Ising model on the A15 lattice, with J₁, J₂, J₃ and J₅

The infinite A15 lattice has sites (0,0,0), (2,2,2) of type A and (0,2,−1), (2,−1,0), (2,1,0), (0,2,1), (−1,0,2), (1,0,2) of type B, repeated with periods (4,0,0), (0,4,0) and (0,0,4), with metric R² = x² + y² + z². Each site has a spin σ = ±1, and H = Σ J σᵢσⱼ, counting each pair once, with couplings labelled by symmetry class.

class | R² | example | pairs per site
1 | 4 | (2,−1,0) to (2,1,0), B–B | 3/4
2 | 5 | (0,0,0) to (2,1,0), A–B | 3
3 | 6 | (2,1,0) to (0,2,1), B–B | 3
5 | 13 | (0,0,0) to (2,3,0), A–B | 3

Bound the ground-state energy per site, E₀, for (J₁, J₂, J₃, J₅) = (3, 1, −1, −1), (3, −2, −1, 2), (−12, −10, 7, 7) and (4, 1, 3, 1).

With spatial averages C = ⟨σᵢσⱼ⟩, the energy per site is E = (3/4)J₁C₁ + 3J₂C₂ + 3J₃C₃ + 3J₅C₅. An inequality that holds in every state of a small cluster can be averaged over all the cluster's symmetry images. That makes it a linear constraint on these moments in any configuration, periodic or not. Below, a, b, c, … are the values on a cluster's sites, in order, and brackets give the classes of their pairs. Each step adds a constraint that the last optimum violates, and minimizes E again. The steps were picked from a wider search, with the final certificate known.

For (3, 1, −1, −1), E = (9/4)C₁ + 3C₂ − 3C₃ − 3C₅. Term by term, E ≥ −45/4 at the moments (C₁, C₂, C₃, C₅) = (−1, −1, 1, 1).
On the triangle a (0,0,0), b (2,1,0), c (3,0,2) [ab in class 2; bc in 3; ac in 5], ⟨(a+b−c)²⟩ = 3 + 2C₂ − 2C₃ − 2C₅ ≥ 1, as the sum is odd, so L₁ = 1 + C₂ − C₃ − C₅ ≥ 0. It was −2 at the last optimum; now linear programming gives E ≥ −21/4 at (−1, −1, 1, −1).
On the triangle a (2,−1,0), b (0,0,0), c (2,1,0) [ac in 1; ab, bc in 2], (a+b+c)² ≥ 1 gives L₂ = 1 + C₁ + 2C₂ ≥ 0. It was −2, but (−1, 0, 1, 0) still reaches −21/4.
On (2,−1,0), (2,1,0), (1,0,2) [ab in 1; ac, bc in 3], (a+b−c)² ≥ 1 gives L₃ = 1 + C₁ − 2C₃ ≥ 0. It was −2, but (−1, 0, 0, 1) still reaches −21/4.
On (0,0,0), (2,1,0), (2,3,0) [bc in 1; ab in 2; ac in 5], (b+c−a)² ≥ 1 gives L₄ = 1 + C₁ − C₂ − C₅ ≥ 0. It was −1; now E ≥ −87/20 at (−3/5, −1/5, 1/5, 3/5).
On a (2,−1,0), b (0,0,0), c (2,1,0), d (1,0,2), e (3,0,2) [ac, de in 1; ab, bc, bd in 2; ad, ae, cd, ce in 3; be in 5], ⟨(a+b+c−d−e)²⟩ = 5 + 4C₁ + 2C₂ − 8C₃ − 2C₅ ≥ 1, so L₅ = 2 + 2C₁ + C₂ − 4C₃ − C₅ ≥ 0. It was −4/5; now E ≥ −33/8 at (−1/2, −1/4, 0, 3/4).
On the tetrahedron a (0,0,0), b (1,0,2), c (4,0,0), d (2,3,0) [ab in 2; bc, cd, da in 5], one of a ≠ b, b = c, c = d, d = a must fail. Their failure rates obey (1 + C₂)/2 + 3(1 − C₅)/2 ≥ 1, or L₆ = 2 + C₂ − 3C₅ ≥ 0. It was −1/2; now E ≥ −15/4 at (−3/5, −1/5, 0, 3/5).
The certificate is E + 15/4 = (3/4)L₂ + (3/4)L₅ + (3/4)L₆, in which no term is negative. From above, a search of periodic cells suggests σ = +1 only where x + y − z ≡ 0, 1 mod 5 (40-site cell). Per cell 24 of 30, 72 of 120, 60 of 120 and 24 of 120 pairs are antiparallel, which matches the optimum, so E₀ = −15/4.
Relative to the ordering energy (a uniformly random configuration’s energy minus this one’s), 15/4, the gap went 200%, 40%, 40%, 40%, 16%, 10%, 0, and dropping one constraint reopens it to 40% (L₂), 16% (L₅) or 10% (L₆). For general couplings the multipliers are (6J₁ + 18J₂ + 15J₃ + 6J₅)/20 on L₂, (9J₁ − 18J₂ + 15J₃ − 6J₅)/20 on L₄, −3J₃/4 on L₅ and (6J₂ − 3J₁ − 18J₅)/20 on L₆. Varying J₅ alone, the proof holds for −7/2 ≤ J₅ ≤ −1. Below −7/2 the structure is beaten by σ = +1 everywhere, with moments (1, 1, 1, 1).

For (3, −2, −1, 2), E = (9/4)C₁ − 6C₂ − 3C₃ + 6C₅. With L₁ to L₆, E ≥ −57/4 at (−1, 1, 0, −1).
On the sites of L₁, (a−b+c)² ≥ 1 gives L₇ = 1 − C₂ − C₃ + C₅ ≥ 0. It was −1; now E ≥ −45/4 at (−1, 1, −1, −1).
On the sites of L₂, (a−b+c)² ≥ 1 gives L₈ = 1 + C₁ − 2C₂ ≥ 0. It was −2; now E ≥ −33/4 at (−1, 0, 0, −1).
On the sites of L₄, (a+b+c)² ≥ 1 gives L₉ = 1 + C₁ + C₂ + C₅ ≥ 0. It was −1; now E ≥ −31/4 at (−1/3, 1/3, −1/3, −1).
On the sites of L₆, one of a = b, b ≠ c, c ≠ d, d ≠ a must fail. Their failure rates obey (1 − C₂)/2 + 3(1 + C₅)/2 ≥ 1, or L₁₀ = 2 − C₂ + 3C₅ ≥ 0. It was −4/3; now E ≥ −27/4 at (−3/5, 1/5, 1/5, −3/5).
On the sites of L₅, ⟨(b+d+e−a−c)²⟩ = 5 + 4C₁ − 2C₂ − 8C₃ + 2C₅ ≥ 1, so L₁₁ = 2 + 2C₁ − C₂ − 4C₃ + C₅ ≥ 0. It was −4/5; now E ≥ −77/12 at (−1/3, 1/3, 1/9, −5/9).
On a (0,2,−1), b (0,0,0), c (−2,1,0), d (2,1,0), e (−2,3,0), f (2,3,0), g (0,4,0), k (−2,2,2), l (2,2,2), add these lines, whose means follow the arrows:
  ce + df → 2C₁
  −(ab + ag + ck + dl + ek + fl) → −6C₂
  −(ac + ad + ae + af) → −4C₃
  ak + al + be + bf + cg + dg → 6C₅
  kl − bg → 0, in a further class 7′, with R² = 16
Over 2⁹ states the least sum is −6, so L₁₂ = 3 + C₁ − 3C₂ − 2C₃ + 3C₅ ≥ 0. It was −2/9; now E ≥ −123/20 at (−3/5, 1/5, 0, −3/5).
The certificate is E + 123/20 = (3/4)L₈ + (3/4)L₁₀ + (3/20)L₁₁ + (6/5)L₁₂. Take σ = −1 only where x + y − z ≡ 0, 1, 4, 7, 8 mod 10 (40-site cell). Per cell 24 of 30, 48 of 120, 60 of 120 and 96 of 120 pairs are antiparallel, which matches the optimum, so E₀ = −123/20.
Relative to the ordering energy, 123/20, the gap went 132%, 83%, 34%, 26%, 9.8%, 4.3%, 0, and dropping one constraint reopens it to 9.8% (L₈), 9.8% (L₁₀) or 4.3% (L₁₂). Dropping just L₁₁ costs nothing. The simpler choice of σ = +1 only where x + y − z ≡ 0, 1, 4, 7, 10, 13, 14 mod 16 (32-site cell) has moments (−1/2, 1/4, 0, −1/2), so the certificate's nonzero terms are L₁₀ = 1/4, L₁₁ = 1/4 and L₁₂ = 1/4, and it lies (3/4)·(1/4) + (3/20)·(1/4) + (6/5)·(1/4) = 21/40 above the lower bound.

For (−12, −10, 7, 7), E = −9C₁ − 30C₂ + 21C₃ + 21C₅. With L₁ to L₁₂, E ≥ −67 at (1, 1, −1, −1/3).
On (0,0,0), (2,1,0), (0,2,1) [ab, ac in 2; bc in 3], (b+c−a)² ≥ 1 gives L₁₃ = 1 − 2C₂ + C₃ ≥ 0. It was −2; now E ≥ −44 at (1, 0, −1, −2/3).
On the sites of L₄, (a−b+c)² ≥ 1 gives L₁₄ = 1 − C₁ − C₂ + C₅ ≥ 0. It was −2/3; now E ≥ −38 at (1/3, 0, −1, −2/3).
On (2,1,0), (0,2,1), (1,0,2) [all pairs in class 3], (a+b+c)² ≥ 1 gives L₁₅ = 1 + 3C₃ ≥ 0. It was −2; now E ≥ −89/3 at (1/9, 1/3, −1/3, −5/9).
On a (2,−1,0), b (0,0,0), c (2,1,0), d (0,2,1), e (1,0,2), f (3,0,2) [ac, ef in 1; ab, bc, bd, be in 2; ae, af, cd, ce, cf, de in 3; bf in 5; ad, df in a further class 6, with R² = 14], ⟨(a−2b+c+d+e−f)²⟩ = 9 − 16C₂ + 4C₃ + 4C₅ ≥ 1, so L₁₆ = 2 − 4C₂ + C₃ + C₅ ≥ 0. It was −2/9; now E ≥ −315/11 at (5/33, 3/11, −1/3, −19/33).
On a (0,0,0), b (2,1,0), c (2,3,0), d (0,2,1), e (1,0,2), f (3,0,2), g (0,2,3) [bc, dg, ef in 1; ab, ad, ae in 2; bd, be, bf, cd, de, eg in 3; ac, af, ag in 5; bg, ce, cf, cg, df, fg in 6], ⟨(3a−b+c−d−e+f+g)²⟩ = 15 − 6C₁ − 18C₂ + 18C₅ ≥ 1, so L₁₇ = 7 − 3C₁ − 9C₂ + 9C₅ ≥ 0. It was −12/11; now E ≥ −27 at (1/3, 1/3, −1/3, −1/3).
On a (0,0,0), b (2,1,0), c (0,2,1), d (1,0,2), e (2,2,2) [ab, ac, ad, be, ce, de in 2; bc, bd, cd in 3; ae in a further class 4, with R² = 12], ⟨(b+c+d−a−e)²⟩ = 5 − 12C₂ + 6C₃ + 2C₄ ≥ 1, so 2 − 6C₂ + 3C₃ + C₄ ≥ 0. On a (0,0,0), b (2,1,0), c (2,3,0), d (0,2,1), e (1,0,2) [bc in 1; ab, ad, ae in 2; bd, be, cd, de in 3; ac in 5; ce in 6], ⟨(b+d+e−a−c)²⟩ = 5 − 2C₁ − 6C₂ + 4C₃ + 2C₅ − 2C₆ ≥ 1, so 2 − C₁ − 3C₂ + 2C₃ + C₅ − C₆ ≥ 0. On a (0,2,−1), b (2,−1,0), c (0,0,0), d (−1,0,2), e (2,2,2) [ac, bc, cd in 2; ce in 4; ae, be, de in 5; ab, ad, bd in 6], ⟨(a+b−c+d+e)²⟩ = 5 − 6C₂ + 6C₅ − 2C₄ + 6C₆ ≥ 1, so 2 − 3C₂ + 3C₅ − C₄ + 3C₆ ≥ 0. Adding these three with weights 1, 3 and 1 cancels C₄ and C₆ and leaves L₁₈ = 10 − 3C₁ − 18C₂ + 9C₃ + 6C₅ ≥ 0. It was −2; now E ≥ −51/2 at (1/3, 1/6, −1/3, −1/2).
The certificate is E + 51/2 = (15/8)L₁₄ + (19/4)L₁₅ + (13/8)L₁₇ + (3/4)L₁₈. Take σ = −1 only at (1,4,−2), (3,4,−2), (2,−1,0), (0,0,0), (2,1,0), (0,−2,1), (0,2,1), (2,−2,2), (2,2,2), (0,−2,3), (0,2,3), (2,−1,4), (0,0,4), (2,1,4), with periods (4,0,0), (0,8,0), (0,0,8) (32-site cell). Per cell 8 of 24, 40 of 96, 64 of 96 and 72 of 96 pairs are antiparallel, which matches the optimum, so E₀ = −51/2.
Relative to the ordering energy, 51/2, the gap went 163%, 73%, 49%, 16%, 12%, 5.9%, 0, and dropping one constraint reopens it to 3.3% (L₁₄), 30% (L₁₅), 3.6% (L₁₇) or 5.9% (L₁₈). For general couplings the multipliers are (3J₂ − 9J₁ − 9J₅)/8 on L₁₄, (3J₂ + 4J₃ + 3J₅)/4 on L₁₅, (J₁ + J₂ + 5J₅)/8 on L₁₇ and (−J₂ − J₅)/4 on L₁₈. Varying J₅ alone, the proof holds for 22/5 ≤ J₅ ≤ 26/3. Below 22/5 the structure is beaten by σ = −1 only where z ≡ 1 mod 2 (8-site cell), with moments (1, 1/3, −1/3, 1/3).

For (4, 1, 3, 1), E = 3C₁ + 3C₂ + 9C₃ + 3C₅. With L₁ to L₁₈, E ≥ −6 at (−1, 0, −1/3, 0).
On a (0,2,−1), b (2,−1,0), c (0,0,0), d (2,1,0), e (2,3,0), f (0,2,1), g (−1,0,2), k (1,0,2), l (3,0,2), m (2,2,2), o (0,2,3), add:
  3(af + bd + de + fo + gk + kl) → 18C₁
  3(cd + cf + ck + dm + fm + km) + 2(ac + bc + cg + em + lm + mo) → 30C₂
  5(ae + bl + go) + 3(ad + bk + df + dk + dl + ef + fg + fk + ko) → 42C₃
  3(am + bm + ce + cl + co + gm) → 18C₅
Over 2¹¹ states the least sum is −24, so L₁₉ = 4 + 3C₁ + 5C₂ + 7C₃ + 3C₅ ≥ 0. It was −4/3; now E ≥ −120/23 at (−31/69, 19/69, −1/3, −13/23).
On a (1,0,−2), b (0,2,−1), c (4,0,0), d (2,1,0), e (2,3,0), f (0,2,1), g (1,0,2), add:
  2de → 2C₁
  2cd → 2C₂
  ab + ad + bd + be + df + dg + ef + fg → 8C₃
  2(ac + ce + cg) → 6C₅
  ae + eg − (af + bg) → 0, in class 6
Over 2⁷ states the least sum is −6, so L₂₀ = 3 + C₁ + C₂ + 4C₃ + 3C₅ ≥ 0. It was −14/69; now E ≥ −31/6 at (−1/2, 1/4, −1/3, −17/36).
On a (−1,0,−2), b (1,0,−2), c (0,−2,−1), d (0,2,−1), e (−2,−1,0), f (2,−1,0), g (0,0,0), k (−2,1,0), l (2,1,0), m (0,−2,1), o (0,2,1), p (−1,0,2), r (1,0,2), add:
  ab + cm + do + ek + fl + pr → 6C₁
  −(ag + bg + cg + dg + eg + fg + gk + gl + gm + go + gp + gr) → −12C₂
  ac + ad + ae + ak + bc + bd + bf + bl + ce + cf + dk + dl + em + ep + fm + fr + ko + kp + lo + lr + mp + mr + op + or → 24C₃
Over 2¹³ states the least sum is −10, so L₂₁ = 5 + 3C₁ − 6C₂ + 12C₃ ≥ 0. It was −2; now E ≥ −29/6 at (−1/6, 1/12, −1/3, −19/36).
The certificate is E + 29/6 = (1/4)L₁₅ + (3/4)L₁₉ + (1/4)L₂₀ + (1/6)L₂₁. Take σ = −1 only at (3,0,−6), (0,2,−5), (1,0,−2), (0,2,−1), (2,−5,0), (2,−1,0), (0,0,0), (0,4,0), (2,5,0), (0,−2,1), (0,2,1), (2,−6,2), (2,−2,2), (3,0,2), (3,0,6), (2,1,8), with periods (4,0,0), (0,4,4), (0,8,−8) (32-site cell). Per cell 20 of 24, 40 of 96, 56 of 96 and 72 of 96 pairs are antiparallel, and the moments are (−2/3, 1/6, −1/6, −1/2), so −29/6 ≤ E₀ ≤ −9/2. The gap, (1/4)·(1/2) + (3/4)·(1/6) + (1/4)·(1/3) = 1/3, comes from L₁₅ = 1/2, L₁₉ = 1/6 and L₂₀ = 1/3. The search did not close it.
Relative to the ordering energy, 9/2, the gap went 33%, 16%, 15%, 7.4%, and dropping one constraint widens it to 14% (L₁₅), 33% (L₁₉), 8.6% (L₂₀) or 15% (L₂₁). The simpler choice of σ = −1 only where 3y + z ≡ 1, 2, 3, 6 mod 8 (16-site cell) has moments (1/3, −1/3, −1/3, −1/3), so the certificate's nonzero terms are L₂₀ = 2/3 and L₂₁ = 4, and it lies (1/4)·(2/3) + (1/6)·4 = 5/6 above the lower bound.

The searches whose results were kept took 2 s.